Is Seidl's plan optimal for four electrons with a softened Coulomb repulsion?

On a continuous line, the unit cells from x = 0 to 8 have constant densities ρ = A 0.95, B 0.95, C 0.75, D 0.5, E 0.35, F 0.25, G 0.15, H 0.1. Pairs at distance d repel with w = 1/√(d² + 2.25). V is the least mean repulsion of any plan, a joint distribution of the 4 positions with density ρ.

Bounds on V are rounded outwards (lower ones down, upper ones up), and percentages come from the printed numbers. Numbers after “at least” are rounded down, and those after “within” up, as is the constant κ.

With ∫xρ = 10.2 and ∫x²ρ ≈ 40.133, the mean d² of a pair is at most (2/3)(40.133 − 104.04/4) ≈ 9.415, which would need a fixed centre of mass. As w is falling and convex in d², V ≥ 1.756.

The running totals of ρ are 0.95, 1.9, 2.65, 3.15, 3.5, 3.75, 3.9, 4. Seidl's plan puts particles where they reach t, t + 1, t + 2 and t + 3, for t uniform in (0, 1), moving linearly through
t | positions | repulsion, at the unrounded positions
0 | 0, 1.05, 2.13, 3.7 | 2.510
0.15 | 0.16, 1.21, 2.33, 4 | 2.462
0.5 | 0.53, 1.58, 2.8, 5 | 2.285
0.65 | 0.68, 1.74, 3, 5.6 | 2.187
0.75 | 0.79, 1.84, 3.2, 6 | 2.118
0.9 | 0.95, 2, 3.5, 7 | 1.969
0.95 | 1, 2.07, 3.6, 7.5 | 1.909
1 | 1.05, 2.13, 3.7, 8 | 1.856
Integrating over t gives V ≤ 2.25001. The plan would be optimal if w were convex in d, but w is concave below d ≈ 1.06. The tangent at d = 1.91 stays under w down to 0, and using it on that stretch makes w convex and gives V ≥ 2.21759. The two differ because neighbours come within 1.06.

A plan on cell centres becomes a continuous one, with the same distances, when all particles slide together across their cells. This one gives V ≤ 2.291:
probability | cells | d | repulsion, rounded
0.15 | ABCD | 1, 2, 3, 1, 2, 1 | 0.555 + 0.400 + 0.298 + 0.555 + 0.400 + 0.555 = 2.763
0.35 | ABCE | 1, 2, 4, 1, 3, 2 | 0.555 + 0.400 + 0.234 + 0.555 + 0.298 + 0.400 = 2.442
0.05 | ABCF | 1, 2, 5, 1, 4, 3 | 0.555 + 0.400 + 0.192 + 0.555 + 0.234 + 0.298 = 2.234
0.1 | ABDF | 1, 3, 5, 2, 4, 2 | 0.555 + 0.298 + 0.192 + 0.400 + 0.234 + 0.400 = 2.079
0.15 | ABDG | 1, 3, 6, 2, 5, 3 | 0.555 + 0.298 + 0.162 + 0.400 + 0.192 + 0.298 = 1.905
0.05 | ABDH | 1, 3, 7, 2, 6, 4 | 0.555 + 0.298 + 0.140 + 0.400 + 0.162 + 0.234 = 1.789
0.1 | ACCF | 2, 2, 5, 0, 3, 3 | 0.400 + 0.400 + 0.192 + 0.667 + 0.298 + 0.298 = 2.255
0.05 | BBDH | 0, 2, 6, 2, 6, 4 | 0.667 + 0.400 + 0.162 + 0.400 + 0.162 + 0.234 = 2.025

For a lower bound, take any plan and round each coordinate up or down at random, independently and without bias, to a mesh of spacing h. That adds a variance of h²/6 on average, so if w″ ≤ κ the repulsion rises by at most κh²/6 for each pair, or κh² in all. Here w″ peaks at d² = 3.375, and κ = 0.06 suffices. Whatever the plan, each cell's weight goes equally to its ends, giving node occupations m. So for any potential u on the nodes, the rounded plan costs at least the mesh bound, Σmu + min(repulsion − Σu), minimized over all their configurations. For h = 1, with an optimal u rounded:
x = 0, 1, 2, 3, 4, 5, 6, 7, 8: m = 0.475, 0.95, 0.85, 0.625, 0.425, 0.3, 0.2, 0.125, 0.05; u = 0.635, 0.914, 0.991, 0.907, 0.714, 0.431, 0.245, 0.116, 0
Rounded down, Σmu is 3.0754 and the minimum is −0.8321, with particles at 1, 1, 3 and 6.

Finer meshes, with upper bounds from sliding plans across cells of side h (the best of which stands for V in gap/V), give
h | nodes | mesh bound | κh², rounded up | V ≥ | V ≤ | gap/V | time
1 | 9 | 2.243 | 0.060 | 2.183 | 2.291 | 4.8% | 0.01 s
1/2 | 17 | 2.2485 | 0.0150 | 2.2335 | 2.2623 | 1.3% | 0.01 s
1/4 | 33 | 2.2483 | 0.0038 | 2.2445 | 2.2528 | 0.37% | 0.06 s
1/8 | 65 | 2.24923 | 0.00094 | 2.24829 | 2.24993 | 0.073% | 0.6 s
1/16 | 129 | 2.24926 | 0.00024 | 2.24902 | 2.24948 | 0.020% | 8 s

In the finest mesh plan, particles can coincide, and the centre of mass has variance 0.28, against 0.30 in Seidl's. A particle's mean distance to its nearest neighbour, by its cell, is (uncertified)
cell | A | B | C | D | E | F | G | H
Seidl's plan | 1.05 | 1.05 | 1.16 | 1.48 | 1.93 | 2.52 | 3.15 | 3.90
mesh plan | 1.11 | 0.97 | 1.15 | 1.49 | 1.94 | 2.52 | 3.15 | 3.90

The best of these bounds are 2.24902 ≤ V ≤ 2.24948, so Seidl's plan is too high by at least 0.023%. Changing the range in w = 1/√(d² + s), and taking the better of the mesh h = 1/8 and the bounds from Seidl's plan:
s | V ≥ | V ≤ | Seidl's plan | which is
0.25 | 2.9586 | 2.9587 | 2.9587 | optimal, as the tangent at d = 0.64 leaves w unchanged at all its distances
1 | 2.5957 | 2.5987 | 2.5987 | within 0.12%, but not proved optimal
6.25 | 1.72331 | 1.72396 | 1.72898 | too high by at least 0.29%
20.25 | 1.14421 | 1.14441 | 1.14985 | too high by at least 0.47%